Ground-state phase diagram of the Ising model on the ruby lattice

The infinite ruby lattice has sites (−1,−1), (2,−1), (1,1), (3,1), (−1,2), (1,3), repeated with periods (5,0) and (0,5), with metric R² = x² + xy + y². Each site has a spin σ = ±1, and H = Σ J σᵢσⱼ + Σ Y σᵢσⱼσₖσₗ, counting each pair once, with couplings labelled by symmetry class. Y acts on every image of the 4-site cluster (2,−1), (1,1), (3,1), (1,3) (2 per site).

class | R² | example | pairs per site
1 | 3 | (2,−1) to (1,1) | 1
2 | 4 | (1,1) to (3,1) | 1
3 | 7 | (4,−1) to (1,1) | 1

Bound the ground-state energy per site, E₀, for all real J₁, J₂, J₃ and Y.

With spatial averages C = ⟨σᵢσⱼ⟩ and U = ⟨σᵢσⱼσₖσₗ⟩, the energy per site is E = J₁C₁ + J₂C₂ + J₃C₃ + 2YU. An inequality that holds in every state of a small cluster can be averaged over all the cluster's symmetry images. That makes it a linear constraint on these moments in any configuration, periodic or not. Below, a, b, c, … are the values on a cluster's sites, in order, and brackets give the classes of their pairs.

On the right triangle a (2,−1), b (1,1), c (3,1) [ab in class 1; bc in 2; ac in 3], ⟨(a−b+c)²⟩ = 3 − 2C₁ − 2C₂ + 2C₃ ≥ 1, as the sum is odd, so L₁ = 1 − C₁ − C₂ + C₃ ≥ 0.
On the equilateral triangle a (1,1), b (3,1), c (1,3) [all pairs in class 2], (a+b+c)² ≥ 1 gives L₂ = 1 + 3C₂ ≥ 0.
On the sites of L₁, (a+b−c)² ≥ 1 gives L₃ = 1 + C₁ − C₂ − C₃ ≥ 0.
On a (2,−1), b (1,1), c (3,1), d (1,3), add these lines, whose means follow the arrows:
  −ab → −C₁
  −cd → −C₂
  abcd → U
Over 2⁴ states the least sum is −1, so L₄ = 1 − C₁ − C₂ + U ≥ 0.
On the sites of L₄, add:
  −ab → −C₁
  cd → C₂
  −abcd → −U
Over 2⁴ states the least sum is −1, so L₅ = 1 − C₁ + C₂ − U ≥ 0.
On the sites of L₄, add:
  −bd → −C₂
  −ac → −C₃
  abcd → U
Over 2⁴ states the least sum is −1, so L₆ = 1 − C₂ − C₃ + U ≥ 0.
On the sites of L₄, add:
  −bd → −C₂
  ac → C₃
  −abcd → −U
Over 2⁴ states the least sum is −1, so L₇ = 1 − C₂ + C₃ − U ≥ 0.
On the sites of L₄, add:
  bd → C₂
  −ac → −C₃
  −abcd → −U
Over 2⁴ states the least sum is −1, so L₈ = 1 + C₂ − C₃ − U ≥ 0.
On the sites of L₄, add:
  bd → C₂
  ac → C₃
  abcd → U
Over 2⁴ states the least sum is −1, so L₉ = 1 + C₂ + C₃ + U ≥ 0.
On the sites of L₄, add:
  ab → C₁
  −cd → −C₂
  −abcd → −U
Over 2⁴ states the least sum is −1, so L₁₀ = 1 + C₁ − C₂ − U ≥ 0.
On the sites of L₄, add:
  ab → C₁
  cd → C₂
  abcd → U
Over 2⁴ states the least sum is −1, so L₁₁ = 1 + C₁ + C₂ + U ≥ 0.
On a (2,−1), b (4,−1), c (1,1), d (3,1), e (1,3), add:
  −(ac + bd) → −2C₁
  ab + cd − (ce + de) → 0, in class 2
  −(ad + bc) → −2C₃
  acde + bcde → 2U
Over 2⁵ states the least sum is −2, so L₁₂ = 1 − C₁ − C₃ + U ≥ 0.
On the sites of L₁₂, add:
  ab → C₂
  −(acde + bcde) → −2U
Over 2⁵ states the least sum is −1, so L₁₃ = 1 + C₂ − 2U ≥ 0.
On the sites of L₁₂, add:
  ab → C₂
  acde + bcde → 2U
Over 2⁵ states the least sum is −1, so L₁₄ = 1 + C₂ + 2U ≥ 0.
On the sites of L₁₂, add:
  ac + bd → 2C₁
  ab + cd − (ce + de) → 0, in class 2
  ad + bc → 2C₃
  −(acde + bcde) → −2U
Over 2⁵ states the least sum is −2, so L₁₅ = 1 + C₁ + C₃ − U ≥ 0.
On the sites of L₁₂, add:
  −(ac + bd) → −2C₁
  ab + cd + ce + de → 4C₂
  −(ad + bc) → −2C₃
  −(acde + bcde) → −2U
Over 2⁵ states the least sum is −2, so L₁₆ = 1 − C₁ + 2C₂ − C₃ − U ≥ 0.
On the sites of L₁₂, add:
  ac + bd → 2C₁
  ab + cd + ce + de → 4C₂
  ad + bc → 2C₃
  acde + bcde → 2U
Over 2⁵ states the least sum is −2, so L₁₇ = 1 + C₁ + 2C₂ + C₃ + U ≥ 0.

These enclose a polytope with 12 vertices. As E is linear, its least value at a vertex bounds E₀ from below.

vertex | k with Lₖ = 0 | C₁ | C₂ | C₃ | U | E
I | 1, 3, 4, 5, 6, 7, 8, 10, 12, 13, 16 | 1 | 1 | 1 | 1 | J₁ + J₂ + J₃ + 2Y
II | 2, 9, 14, 17 | 1/3 | −1/3 | −1/3 | −1/3 | (J₁ − J₂ − J₃ − 2Y)/3
III | 1, 2, 5, 7, 9, 13, 15, 17 | 1/3 | −1/3 | −1 | 1/3 | (J₁ − J₂ − 3J₃ + 2Y)/3
IV | 2, 3, 6, 8, 11, 12, 14, 16 | −1/3 | −1/3 | 1 | −1/3 | (3J₃ − J₁ − J₂ − 2Y)/3
V | 2, 8, 13, 16 | −1/3 | −1/3 | 1/3 | 1/3 | (J₃ + 2Y − J₁ − J₂)/3
VI | 1, 3, 4, 6, 7, 9, 10, 11, 14, 15, 17 | −1 | 1 | −1 | −1 | J₂ − J₁ − J₃ − 2Y
VII | 1, 2, 4, 5, 9, 12, 14, 16 | 1 | −1/3 | −1/3 | −1/3 | (3J₁ − J₂ − J₃ − 2Y)/3
VIII | 2, 5, 13, 16 | 1/3 | −1/3 | −1/3 | 1/3 | (J₁ − J₂ − J₃ + 2Y)/3
IX | 2, 11, 14, 17 | −1/3 | −1/3 | 1/3 | −1/3 | (J₃ − J₁ − J₂ − 2Y)/3
X | 2, 3, 8, 10, 11, 13, 15, 17 | −1 | −1/3 | 1/3 | 1/3 | (J₃ + 2Y − 3J₁ − J₂)/3
XI | 4, 6, 12, 14 | 1/5 | 1/5 | 1/5 | −3/5 | (J₁ + J₂ + J₃ − 6Y)/5
XII | 7, 10, 13, 15 | −1/5 | 1/5 | −1/5 | 3/5 | (J₂ + 6Y − J₁ − J₃)/5

Periodic structures realize these:
I: σ = +1 everywhere.
II: σ = −1 only where 2x + y ≡ 3 mod 5 (6-site cell).
III: σ = −1 only where x + y ≡ 3, 4 mod 5 (6-site cell).
IV: σ = +1 only where x + y ≡ 2, 3 mod 5 (6-site cell).
V: σ = −1 only at (2,−1), (3,1), (1,3), with periods (5,0), (0,5) (6-site cell).
VI: σ = −1 only where x ≡ 2, 4 mod 5 (6-site cell).
VII: σ = −1 only where y ≡ 1, 2, 8, 9 mod 10 (12-site cell).
VIII: σ = −1 only where 2x + y ≡ 0, 7, 8 mod 10 (12-site cell).
IX: σ = +1 only at (−1,−1), (−1,2), (1,3), (3,6), with periods (5,0), (−5,10) (12-site cell).
X: σ = −1 only where y ≡ 1, 4, 7, 8 mod 10 (12-site cell).

No structure was found for XI or XII, so the bounds do not meet everywhere. At J₁ = 1, J₂ = 0, J₃ = 1, Y = −1, for example, XII and III give −8/5 ≤ E₀ ≤ −4/3, a gap of 10% of the range of the realized vertices' energies, −4/3 to 4/3. A structure found away from the vertices narrows this gap. A realized vertex is a ground state wherever no adjacent vertex (in brackets) is lower, for example:
VIII: J₁ + 2J₂ + 2J₃ + 2Y ≥ 0 (I), J₃ ≤ 0 (III), J₃ ≥ J₁ (V), J₁ ≥ 2Y (VII).
IX: J₁ ≥ J₃ (II), J₃ ≥ 0 (IV), 2J₂ ≥ J₁ + 2J₃ + 2Y (VI), 2Y ≥ J₁ (X).
X: 3J₁ + 2J₂ + J₃ + 2Y ≥ 0 (I), J₁ ≥ J₃ (III), J₁ + J₃ ≥ 2Y (IV), J₁ ≥ 0 (V), J₂ ≥ J₃ + 2Y (VI), J₁ ≥ 2Y (IX), 3J₁ + 2J₂ + 2Y ≥ 2J₃ (XII).

The last table starts from the box in which each moment has its own range, and admits the Lₖ by cluster size. It counts the region's vertices and those that a structure realizes. The searches whose results were kept took 0.1 s, with candidate clusters and inequalities already listed.

inequalities | vertices | realized | relative volume
none | 16 | 2 | 13.4
up to 3 sites | 16 | 2 | 4.64
up to 4 sites | 10 | 6 | 1.55
up to 5 sites | 12 | 10 | 1.00